An exciton in a square quantum well

An electron and a hole with m_h/m_e = 1.5 lie between hard walls at z = 0 and 1. With p their relative momentum in the plane and r their distance, H = ½p² − 0.3∂²/∂z_e² − 0.2∂²/∂z_h² − 1/r, in effective atomic units. In the continuum, enclose E, the second level with L_z = 0 that is even about the midplane, measured from ½π².

Bounds are rounded outwards (lower ones down, upper ones up), with the costs Δ rounded down, and θ and the lowest K up. Percentages come from the printed bounds, and the one after “at most” is rounded up.

With ρ the distance in the plane, 1/r ≤ 1/ρ gives the two-dimensional level n = 3/2, E ≥ −2/9.

Subband n is sin(nπz). The next six pairs of electron and hole subbands of even parity, (2, 2), (1, 3), (3, 1), (2, 4), (3, 3) and (1, 5), cost 3, 16/5, 24/5, 39/5, 8 and 48/5 times ½π² more than the lowest, or at least Δ = 14.8, 15.7, 23.6, 38.4, 39.4 and 47.3. Hydrogen's ground state gives ⟨1/r⟩ ≤ √(2⟨K⟩) for the whole kinetic energy K. The ratio of that bound to K's excess over the threshold falls as K grows. So in the higher subbands it is greatest at their lowest K, about 19.8, where it's √39.6/14.8 ≤ θ = 0.43. So 0.57Δ is left after the attraction. Let V(ρ) be the elements of 1/r from the lowest subband, with V₁ the diagonal one. Keeping that subband alone, the planar well of depth V₁ bounds E from above. Completing a square with each higher subband's remaining cost gives the deeper well W = V₁ + ΣV²/(0.57Δ), which bounds it from below. The table shows three of the V. Its W sums five, unrounded, and charges the rest of the variance to the sixth Δ.
ρ | 1/ρ | V₁ | V to (2, 2) | V to (1, 3) | V to (3, 1) | variance of 1/r | W | 0.98/ρ + 0.007
0.04 | 25.0 | 8.02 | 3.2 | −1.7 | −1.7 | 41 | 10.7 | 24.5
0.07 | 14.3 | 6.40 | 2.2 | −1.2 | −1.2 | 14 | 7.50 | 14.0
0.1 | 10.0 | 5.41 | 1.6 | −0.87 | −0.87 | 6.7 | 5.96 | 9.81
0.3 | 3.33 | 2.73 | 0.39 | −0.22 | −0.22 | 0.28 | 2.76 | 3.27
0.5 | 2.00 | 1.82 | 0.14 | −0.082 | −0.082 | 0.036 | 1.82 | 1.97
0.9 | 1.11 | 1.07 | 0.035 | −0.020 | −0.020 | 0.0021 | 1.07 | 1.10
2 | 0.500 | 0.496 | 0.0038 | −0.0022 | −0.0022 | 2.5e-5 | 0.496 | 0.497
3 | 0.333 | 0.332 | 0.0012 | −6.9e-4 | −6.9e-4 | 2.4e-6 | 0.332 | 0.334
6 | 0.167 | 0.167 | 1.5e-4 | −8.7e-5 | −8.7e-5 | 3.8e-8 | 0.167 | 0.170
10 | 0.100 | 0.100 | 3.2e-5 | −1.9e-5 | −1.9e-5 | 1.8e-9 | 0.100 | 0.105
The last column is proved to exceed W, so E ≥ −0.007 − 0.98²/(2·1.5²) ≥ −0.221. The mean squared separation along z is 1·(1/6 − 1/π²) ≈ 0.0653, so far out V₁ ≈ 1/ρ − 0.0327/ρ³.

Fine staircases put V₁'s level between −0.17734 and −0.17692, so E ≤ −0.17692. All the V² add up to the variance of 1/r in the lowest subband, so W's sum can stop after a few terms, with the remainder charged to the next Δ:
terms | next Δ | lower | gap/binding | seconds
0 | 14.8 | −0.18533 | 4.8% | 0.7
1 | 15.7 | −0.18496 | 4.5% | 0.7
2 | 23.6 | −0.18316 | 3.5% | 0.6
3 | 38.4 | −0.18198 | 2.9% | 0.7
5 | 47.3 | −0.18171 | 2.7% | 0.7
So one subband misses at most 2.8% of the binding energy, which is taken at the upper bound. The staircases' own error is 8.8% of the last gap.

The one-subband state has ⟨ρ⟩ ≈ 4.35 and ⟨V₁⟩ ≈ 0.329, and ⟨V²⟩/Δ is 0.016/14.8 ≈ 0.0011 for (2, 2), 0.0045/15.7 ≈ 2.9e-4 for (1, 3), 0.0045/23.6 ≈ 1.9e-4 for (3, 1), 0.0017/38.4 ≈ 4.4e-5 for (2, 4) and 0.0069/39.4 ≈ 1.8e-4 for (3, 3) (uncertified).

Scaling the width, with each E measured from its own subband:
width | θ | lower | upper | gap/binding
0.3 | 0.13 | −0.201240 | −0.200677 | 0.28%
0.6 | 0.26 | −0.19013 | −0.18842 | 0.91%
0.8 | 0.35 | −0.18518 | −0.18220 | 1.6%
1 | 0.43 | −0.18171 | −0.17692 | 2.7%
1.2 | 0.52 | −0.17996 | −0.17232 | 4.4%